A two-dimensional donor in a disc with a harmonic potential: local-energy bounds

In effective atomic units, H = −½∇² − 2/r + 8r² acts in the 2D continuum region r < 1, with ψ = 0 at r = 1. States go as e^(imφ). Bound E, the lowest level with m = 0, from both sides. Levels are counted within that sector.

Bounds are rounded outwards (lower ones down, upper ones up). Gaps and shortfalls come from the printed numbers.

The term 8r² is at least 0. Removing the wall at r = 1 lowers every level, to the Coulomb level n = 1/2, so E ≥ −2²/(2·0.5²) = −8.000.

Put r = x and write the radial function as f(x). On 0 < x < 1,
  Hf = [−x f″ − f′ − (4 − 16x³)f]/(2x).
The boundary condition is f(1) = 0. If f > 0 inside, E lies between the extremes of the local energy e = Hf/f (Barta). For e to stay finite, f needs f′(0) = −4f(0) (the cusp) and f″(1) = −f′(1).

For f = a₀ + a₁x + a₂x² + a₃x³ that means 4a₀ + a₁ = 0, a₀ + a₁ + a₂ + a₃ = 0 and a₁ + 4a₂ + 9a₃ = 0, so f = 5 − 20x + 23x² − 8x³ = (1 − x)(5 − 15x + 8x²). It has a zero between 0 and 1/2, since f(1/2) = −1/4, and gives no bound.

Degree 5 allows:
  f = (1 − x)(26 − 78x + 103x² − 67x³ + 18x⁴) = 26 − 104x + 181x² − 170x³ + 85x⁴ − 18x⁵,
  f′ = −104 + 362x − 510x² + 340x³ − 90x⁴,
  f″ = 362 − 1020x + 1020x² − 360x³,
  2x·Hf = −308x + 806x² − 264x³ − 1554x⁴ + 2968x⁵ − 2720x⁶ + 1360x⁷ − 288x⁸,
  e = (−154 + 249x + 117x² − 660x³ + 824x⁴ − 536x⁵ + 144x⁶)/(26 − 78x + 103x² − 67x³ + 18x⁴).
Expand both polynomials in x^j(1 − x)^(6 − j):
j | numerator | denominator | ratio
0 | −154 | 26 | −5.92
1 | −675 | 78 | −8.65
2 | −948 | 103 | −9.20
3 | −782 | 85 | −9.20
4 | −274 | 45 | −6.09
5 | −79 | 13 | −6.08
6 | −16 | 2 | −8.00
The denominators are positive, so f has no other zero and e is a weighted mean of the ratios. Rows 2 and 0, rounded outwards, prove −9.21 ≤ E ≤ −5.92. Subdivision sharpens that to −8.35 ≤ E ≤ −5.92, with e least near x = 0.46.

Degree 9 does better:
  f = (1 − x)(213 − 639x + 992x² − 1108x³ + 1054x⁴ − 836x⁵ + 492x⁶ − 182x⁷ + 32x⁸) = 213 − 852x + 1631x² − 2100x³ + 2162x⁴ − 1890x⁵ + 1328x⁶ − 674x⁷ + 214x⁸ − 32x⁹,
  f′ = −852 + 3262x − 6300x² + 8648x³ − 9450x⁴ + 7968x⁵ − 4718x⁶ + 1712x⁷ − 288x⁸,
  f″ = 3262 − 12600x + 25944x² − 37800x³ + 39840x⁴ − 28308x⁵ + 11984x⁶ − 2304x⁷,
  2x·Hf = −3116x + 12376x² − 22784x³ + 24970x⁴ − 14152x⁵ − 5886x⁶ + 23592x⁷ − 28504x⁸ + 21376x⁹ − 10784x¹⁰ + 3424x¹¹ − 512x¹²,
  e = (−1558 + 4630x − 6762x² + 5723x³ − 1353x⁴ − 4296x⁵ + 7500x⁶ − 6752x⁷ + 3936x⁸ − 1456x⁹ + 256x¹⁰)/(213 − 639x + 992x² − 1108x³ + 1054x⁴ − 836x⁵ + 492x⁶ − 182x⁷ + 32x⁸).
Expand both polynomials in x^j(1 − x)^(10 − j):
j | numerator | denominator | ratio
0 | −1558 | 213 | −7.3146
1 | −10950 | 1491 | −7.3441
2 | −35202 | 4826 | −7.2942
3 | −68653 | 9384 | −7.3160
4 | −88888 | 12128 | −7.3292
5 | −80139 | 10934 | −7.3293
6 | −51110 | 6998 | −7.3035
7 | −23179 | 3162 | −7.3305
8 | −7158 | 977 | −7.3265
9 | −1383 | 189 | −7.3175
10 | −132 | 18 | −7.3333
Rows 1 and 2 prove −7.3441 ≤ E ≤ −7.2942. Subdivision sharpens that to −7.3334 ≤ E ≤ −7.3145, with e least at x = 1.

The next level in the sector is Δ ≈ 16.5 higher. Polynomials fitted to flatten e about a numerical solution's energy, checked exactly, give:
degree | lower | upper | gap/Δ | seconds
5 | −8.2 | −6.0 | 0.13 | 0.008
7 | −7.37 | −7.24 | 0.0079 | 0.01
9 | −7.3219 | −7.3184 | 2.1e-4 | 0.01
11 | −7.320280 | −7.320197 | 5.0e-6 | 0.02
14 | −7.32023921 | −7.32023875 | 2.8e-8 | 0.03

At E ≈ −7.320 the eigenfunction's series begins 1 − 4x + 7.66x² − 9.91x³ + 10.5x⁴ − 10.0x⁵, and f/213 begins 1 − 4x + 7.66x² − 9.86x³ + 10.2x⁴ − 8.87x⁵. The printed f of degree 9 has ⟨r⟩ ≈ 0.2229, against 0.2229 for the eigenfunction (both uncertified). Its bounds are 0.0011 Δ apart, while its mean energy is only 3.3e-9 Δ above E (from unrounded values). The comparison bound falls short of the best upper bound by 0.041 Δ (free atom).

The sector's lowest level of H + g/r is concave in g, with slope ⟨1/r⟩. Local-energy bounds put it above −6.479 at g = 0.1, above −8.196 at g = −0.1 and below −7.320 at g = 0. The two chords give 8.41 ≤ ⟨1/r⟩ ≤ 8.76.